The order of the low levels of He₃H⁵⁺ (centred triangle, R = 0.8 bohr)

Two electrons move in the continuum around fixed nuclei: He(1), He(2) and He(3) form an equilateral triangle, at a distance R from H at its centre, where R = 0.8. In atomic units Ĥ = h₁ + h₂ + 1/r₁₂, with h = −∇²/2 − 1/r_H − 2/r_He(1) − 2/r_He(2) − 2/r_He(3). Energies omit the nuclear repulsion, 3·2/0.8 + 3·4/1.386 ≈ 16.16. The point group is D3h, with H at (0, 0, 0), He(1) at (0.80, 0, 0), He(2) at (−0.40, 0.69, 0) and He(3) at (−0.40, −0.69, 0). Levels are numbered 1¹A₁′, 2¹A₁′, … in each sector. How much of their order can be proved?

Bounds are rounded outwards (lower ones down, upper ones up). Gaps come from the printed numbers.

The states of h below −1.3 are counted by the eigenvalues above 1 of its Birman–Schwinger kernel. Expanding that in 2024 Sturmians, with a bound on the rest, shows that eigenvalue number 29 is at most 0.963, so there are only 28: 6×a₁′ + 6×e′ + 3×a₂″ + 3×e″ + a₂′. Gaussian orbitals |i⟩ approximate those, and a₂″ + 2×a₁′ + 2×e′ + e″ more allow for correlation. Bounds on their residuals prove h ≥ Σ eᵢ|i⟩⟨i| − 1.3(1 − P), where P projects on all 37. These are the main ones used below, with their radius about the centre of charge, their mean inverse distance from each kind of centre (which shows where they sit) and their e:

orbital | √⟨r²⟩ | ⟨1/r_H⟩ | ⟨1/r_He(1)⟩ | e
1a₁′ | 0.786 | 1.82 | 1.28 | −7.226
1e′ | 1.05 | 1.15 | 1.29 | −5.303
1a₂″ | 1.26 | 1.00 | 0.82 | −3.819
2a₁′ | 1.63 | 1.11 | 0.77 | −3.261
2e′ | 1.6 | 0.76 | 0.78 | −2.879
3a₁′ | 1.8 | 0.71 | 0.70 | −2.541
1e″ | 1.8 | 0.66 | 0.64 | −2.464
3e′ | 2.3 | 0.58 | 0.57 | −2.313
2a₂″ | 2.6 | 0.54 | 0.47 | −1.995
4a₁′ | 2.9 | 0.60 | 0.49 | −1.812

Without repulsion a configuration has its bare energy, the sum of its e. A state with an electron outside P is only known to lie above −7.226 − 1.3 = −8.526, a ceiling on every bound from these orbitals. Bazley's projection restores part of the repulsion: by Cauchy–Schwarz, 1/r₁₂ is at least the operator that is (Q r₁₂ Q)⁻¹ on a set Q of configurations and 0 elsewhere, so that replacement lowers every level. Here Q holds all 1369 products, and the true Ĥ in the same space gives upper bounds (27 s). Each gap is relative to the level's distance below the one-electron ion at −7.225.

level | leading configuration (uncertified) | its bare energy | lower | upper | gap
1¹A₁′ | (1a₁′)² 98% | −7.226 − 7.226 = −14.452 | −13.311 | −13.259 | 0.86%
1³E′ | 1a₁′ 1e′ over 99% | −7.226 − 5.303 = −12.529 | −11.746 | −11.732 | 0.31%
1¹E′ | 1a₁′ 1e′ 96% | −7.226 − 5.303 = −12.529 | −11.402 | −11.331 | 1.7%
1³A₂″ | 1a₁′ 1a₂″ 99% | −7.226 − 3.819 = −11.045 | −10.302 | −10.286 | 0.52%
1¹A₂″ | 1a₁′ 1a₂″ 97% | −7.226 − 3.819 = −11.045 | −10.167 | −10.121 | 1.6%
1³A₂′ | (1e′)² over 99% | −5.303 − 5.303 = −10.606 | −9.883 | −9.869 | 0.53%
1³A₁′ | 1a₁′ 2a₁′ 97% | −7.226 − 3.261 = −10.487 | −9.839 | −9.826 | 0.50%
2¹E′ | (1e′)² 76% | −5.303 − 5.303 = −10.606 | −9.762 | −9.724 | 1.5%
2¹A₁′ | 1a₁′ 2a₁′ 86% | −7.226 − 3.261 = −10.487 | −9.738 | −9.685 | 2.2%
3¹A₁′ | (1e′)² 77% | −5.303 − 5.303 = −10.606 | −9.539 | −9.466 | 3.3%
2³E′ | 1a₁′ 2e′ 97% | −7.226 − 2.879 = −10.105 | −9.456 | −9.430 | 1.2%
3¹E′ | 1a₁′ 2e′ 75% | −7.226 − 2.879 = −10.105 | −9.359 | −9.284 | 3.6%
2³A₁′ | 1a₁′ 3a₁′ 96% | −7.226 − 2.541 = −9.767 | −9.169 | −9.140 | 1.5%
4¹A₁′ | 1a₁′ 3a₁′ 80% | −7.226 − 2.541 = −9.767 | −9.125 | −9.060 | 3.5%
1³E″ | 1a₁′ 1e″ 97% | −7.226 − 2.464 = −9.690 | −9.114 | −9.092 | 1.2%
1¹E″ | 1a₁′ 1e″ 94% | −7.226 − 2.464 = −9.690 | −9.112 | −9.087 | 1.3%
3³E′ | 1a₁′ 3e′ 97% | −7.226 − 2.313 = −9.539 | −9.049 | −9.038 | 0.61%
4¹E′ | 1a₁′ 3e′ 94% | −7.226 − 2.313 = −9.539 | −9.018 | −8.993 | 1.4%
2³A₂″ | 1a₁′ 2a₂″ 98% | −7.226 − 1.995 = −9.221 | −8.782 | −8.753 | 1.9%
2¹A₂″ | 1a₁′ 2a₂″ 96% | −7.226 − 1.995 = −9.221 | −8.754 | −8.703 | 3.5%
3³A₁′ | 1a₁′ 4a₁′ 93% | −7.226 − 1.812 = −9.038 | −8.622 | −8.591 | 2.3%

The same calculation puts every other level at −8.582 or above, so exactly 6·1 + 5·2 + 6·3 + 4·6 = 58 states lie lower, counting each level's spin and spatial degeneracy. The proved order is 1¹A₁′ < 1³E′ < 1¹E′ < 1³A₂″ < 1¹A₂″ < 1³A₂′ < 1³A₁′ < {2¹E′, 2¹A₁′} < 3¹A₁′ < 2³E′ < 3¹E′ < 2³A₁′ < {4¹A₁′, 1³E″, 1¹E″} < 3³E′ < 4¹E′ < {2³A₂″, 2¹A₂″} < 3³A₁′, with overlapping enclosures in braces. Repulsion puts 2¹A₁′ below 3¹A₁′, although 1a₁′ 2a₁′ starts 0.119 above (1e′)².

Separate Temple–Lehmann bounds with correlated Gaussians narrow 1¹A₁′ to [−13.2635144, −13.2634949], 1³E′ to [−11.733788, −11.733676] and 1¹E′ to [−11.338698, −11.338381].

Where one configuration makes up at least half of both a triplet and a singlet of the same symmetry, the best of these enclosures test Hund's rule. The means are those of the pure configuration in each spin:

configuration | levels | ⟨r₁₂⟩ | ⟨1/r₁₂⟩ | singlet − triplet | lower level
1a₁′ 1e′ | 1³E′, 1¹E′ | 1.40, 1.01 | 0.811, 1.31 | [0.394978, 0.395407] | triplet
1a₁′ 1a₂″ | 1³A₂″, 1¹A₂″ | 1.48, 1.29 | 0.783, 0.997 | [0.119, 0.181] | triplet
1a₁′ 2a₁′ | 1³A₁′, 2¹A₁′ | 1.70, 1.63 | 0.693, 0.915 | [0.088, 0.154] | triplet
1a₁′ 2e′ | 2³E′, 3¹E′ | 1.67, 1.64 | 0.703, 0.789 | [0.071, 0.172] | triplet
1a₁′ 3a₁′ | 2³A₁′, 4¹A₁′ | 1.81, 1.80 | 0.648, 0.702 | [0.015, 0.109] | triplet
1a₁′ 1e″ | 1³E″, 1¹E″ | 1.86, 1.85 | 0.627, 0.666 | [−0.020, 0.027] | undecided
1a₁′ 3e′ | 3³E′, 4¹E′ | 2.28, 2.27 | 0.520, 0.581 | [0.020, 0.056] | triplet
1a₁′ 2a₂″ | 2³A₂″, 2¹A₂″ | 2.57, 2.55 | 0.474, 0.526 | [−0.001, 0.079] | undecided